Ising model on the triangular bilayer, with J₁, J₁′, W₁, W₂ and h

The infinite triangular bilayer consists of the integer points (x, y, z) with z = 0 or 1, with metric R² = x² + xy + y² + z². Each site has a spin σ = ±1, and H = Σ J σᵢσⱼ + Σ W σᵢσⱼσₖ − Σ h σᵢ, counting each pair once, with couplings labelled by symmetry class. W₁ acts on every image of the equilateral triangle (0,0,0), (1,0,0), (0,1,0) (2 per site). W₂ acts on every image of the right triangle (0,0,0), (1,0,0), (0,0,1) (6 per site).

class | R² | example | pairs per site
1 | 1 | (0,0,0) to (1,0,0), Δz = 0 | 3
1′ | 1 | (0,0,0) to (0,0,1), Δz = ±1 | 1/2

Bound the ground-state energy per site, E₀, for (J₁, J₁′, W₁, W₂, h) = (5, −1, −2, −1, 1), (4, 3, 2, 1, 2) and (4, 2, 2, 1, 49).

With spatial averages M = ⟨σ⟩, C = ⟨σᵢσⱼ⟩ and T = ⟨σᵢσⱼσₖ⟩, the energy per site is E = 3J₁C₁ + (1/2)J₁′C₁′ + 2W₁T₁ + 6W₂T₂ − hM. An inequality that holds in every state of a small cluster can be averaged over all the cluster's symmetry images. That makes it a linear constraint on these moments in any configuration, periodic or not. Below, a, b, c, … are the values on a cluster's sites, in order, and brackets give the classes of their pairs. Each step adds a constraint that the last optimum violates, and minimizes E again. The steps were picked from a wider search, with the final certificate known.

For (5, −1, −2, −1, 1), E = −M + 15C₁ − (1/2)C₁′ − 4T₁ − 6T₂. Term by term, E ≥ −53/2 at the moments (M, C₁, C₁′, T₁, T₂) = (1, −1, 1, 1, 1).
On the pair a (0,0,0), b (1,0,0) [in class 1], L₁ = ⟨(1−a)(1−b)⟩ = 1 − 2M + C₁ ≥ 0. It was −2 at the last optimum; now linear programming gives E ≥ −51/2 at (0, −1, 1, 1, 1).
On the equilateral triangle a (0,0,0), b (1,0,0), c (0,1,0) [all pairs in class 1], ⟨(a+b+c)²⟩ = 3 + 6C₁ ≥ 1, as the sum is odd, so L₂ = 1 + 3C₁ ≥ 0. It was −2; now E ≥ −95/6 at (1/3, −1/3, 1, 1, 1).
On (0,0,0), (1,0,0), (0,1,0) [all pairs in class 1; abc in T₁], L₃ = ⟨(1−a)(1−b)(1−c)⟩ = 1 − 3M + 3C₁ − T₁ ≥ 0. It was −2; now E ≥ −91/6 at (−1/3, −1/3, 1, 1, 1).
On (0,0,0), (1,0,0), (0,0,1) [ac in class 1′; abc in T₂], ⟨(1−a)(1+b)(1+c) + (1+a)(1+b)(1−c)⟩ = 2 + 2M − 2C₁′ − 2T₂, so L₄ = 1 + M − C₁′ − T₂ ≥ 0. It was −4/3; now E ≥ −29/2 at (−1/3, −1/3, −1/3, 1, 1).
On the tetrahedron a (0,0,0), b (1,0,0), c (0,1,0), d (0,0,1), add these lines, whose means follow the arrows:
  a + b + c − 2d → M
  ab + ac + bc → 3C₁
  −2ad → −2C₁′
  −abc → −T₁
  −2(abd + acd) → −4T₂
Over 2⁴ states the least sum is −3, so L₅ = 3 + M + 3C₁ − 2C₁′ − T₁ − 4T₂ ≥ 0. It was −8/3; now E ≥ −73/6 at (−1/3, −1/3, −1, 1, 2/3).
On (0,0,0), (0,0,1) [in class 1′], L₆ = ⟨(1+a)(1+b)⟩ = 1 + 2M + C₁′ ≥ 0. It was −2/3; now E ≥ −21/2 at (0, −1/3, −1, 0, 1).
The certificate is E + 21/2 = L₂ + (5/2)L₃ + (3/2)L₅ + (5/2)L₆, in which no term is negative. From above, a search of periodic cells suggests σ = +1 only where x − y − z ≡ 0 mod 3 (6-site cell). Per cell 12 of 18 and 2 of 3 pairs are antiparallel, and the moments are (−1/3, −1/3, −1/3, 1, 1/3), so E₀ = −21/2.
Relative to the ordering energy (a uniformly random configuration’s energy minus this one’s), 21/2, the gap went 152%, 143%, 51%, 44%, 38%, 16%, 0, and dropping one constraint reopens it to 19% (L₂), 32% (L₃), 38% (L₅) or 16% (L₆). The simpler choice of σ = −1 only where y + z ≡ 0 mod 2 (4-site cell) has moments (0, −1/3, −1, 0, 0), so the certificate's nonzero term is L₅ = 4, and it lies (3/2)·4 = 6 above the lower bound.

For (4, 3, 2, 1, 2), E = −2M + 12C₁ + (3/2)C₁′ + 4T₁ + 6T₂. With L₁ to L₆, E ≥ −97/6 at (1/3, −1/3, −1, −1, −1).
On the sites of L₆, L₇ = ⟨(1−a)(1−b)⟩ = 1 − 2M + C₁′ ≥ 0. It was −2/3; now E ≥ −31/2 at (0, −1/3, −1, −1, −1).
On the sites of L₃, L₈ = ⟨(1+a)(1+b)(1+c)⟩ = 1 + 3M + 3C₁ + T₁ ≥ 0. It was −1; now E ≥ −91/6 at (1/3, −1/3, −1/3, −1, −1).
On the square a (0,0,0), b (1,0,0), c (0,0,1), d (1,0,1), add:
  ab + cd → 2C₁
  abc + abd + acd + bcd → 4T₂
Over 2⁴ states the least sum is −2, so L₉ = 1 + C₁ + 2T₂ ≥ 0. It was −4/3; now E ≥ −67/6 at (1/3, −1/3, −1/3, −1, −1/3).
The certificate is E + 67/6 = (8/3)L₂ + (3/2)L₇ + (1/3)L₈ + 3L₉ + (11/3)(1 + T₁). Take σ = −1 only where x − y − z ≡ 0 mod 3 (6-site cell). Per cell 12 of 18 and 2 of 3 pairs are antiparallel, which matches the optimum, so E₀ = −67/6.
Relative to the ordering energy, 67/6, the gap went 45%, 39%, 36%, 0, and dropping one constraint reopens it to 9.0% (L₇), 3.0% (L₈) or 36% (L₉). Dropping just L₂ costs nothing. For general couplings the multipliers are (3J₁ − J₁′ − 3W₂ + h)/3 on L₂, J₁′/2 on L₇, (J₁′ − h)/3 on L₈, 3W₂ on L₉ and (6W₁ + h − J₁′)/3 on (1 + T₁). Varying h alone, the proof holds for −6 ≤ h ≤ 3.

For (4, 2, 2, 1, 49), E = −49M + 12C₁ + C₁′ + 4T₁ + 6T₂. With L₁ to L₉, E ≥ −46 at (1, 1, 1, −1, −1).
On the sites of L₄, ⟨(1−a)(1−b)(1+c) + (1+a)(1−b)(1−c)⟩ = 2 − 2M − 2C₁′ + 2T₂, so L₁₀ = 1 − M − C₁′ + T₂ ≥ 0. It was −2; now E ≥ −34 at (1, 1, 1, −1, 1).
On (0,0,0), (1,0,0), (0,1,0), add:
  −(a + b + c) → −3M
  −(ab + ac + bc) → −3C₁
  3abc → 3T₁
Over 2³ states the least sum is −3, so L₁₁ = 1 − M − C₁ + T₁ ≥ 0. It was −2; now E ≥ −59/2 at (1/2, 0, 0, −1/2, −1/2).
On a (0,0,0), b (1,0,0), c (0,1,0), d (0,0,1), e (1,0,1), add:
  −(a + b) − 3c → −5M
  ab + ac + bc → 3C₁
  −2(ad + be) → −4C₁′
  abc → T₁
  2(acd + ade + bce + bde) → 8T₂
Over 2⁵ states the least sum is −5, so L₁₂ = 5 − 5M + 3C₁ − 4C₁′ + T₁ + 8T₂ ≥ 0. It was −2; now E ≥ −144/5 at (3/5, 1/5, 1/5, −1/5, −1/5).
On a (0,0,0), b (1,0,0), c (0,1,0), d (0,0,1), e (1,0,1), f (0,1,1), add:
  −5(a + b + c + d + e + f) → −30M
  ab + ac + bc + de + df + ef → 6C₁
  −4(ad + be + cf) → −12C₁′
  −(abc + def) → −2T₁
  4(abd + abe + acd + acf + ade + adf + bce + bcf + bde + bef + cdf + cef) → 48T₂
Over 2⁶ states the least sum is −22, so L₁₃ = 11 − 15M + 3C₁ − 6C₁′ − T₁ + 24T₂ ≥ 0. It was −16/5; now E ≥ −85/3 at (2/3, 1/3, 1/3, 0, 0).
The certificate is E + 85/3 = (377/24)L₁ + (35/8)L₇ + (5/2)L₁₀ + (199/48)L₁₁ + (7/48)L₁₃. Take σ = −1 only at (0,0,1), with periods (1,1,0), (−1,2,0) (6-site cell). Per cell 6 of 18 and 1 of 3 pairs are antiparallel, which matches the optimum, so E₀ = −85/3.
Relative to the ordering energy, 85/3, the gap went 62%, 20%, 4.1%, 1.6%, 0, and dropping one constraint reopens it to 24% (L₇), 5.9% (L₁₀), 20% (L₁₁) or 1.6% (L₁₃). Dropping just L₁ costs nothing. The simpler choice of σ = +1 everywhere has moments (1, 1, 1, 1, 1), so the certificate's nonzero term is L₁₃ = 16, and it lies (7/48)·16 = 7/3 above the lower bound.

The searches whose results were kept took 1 s.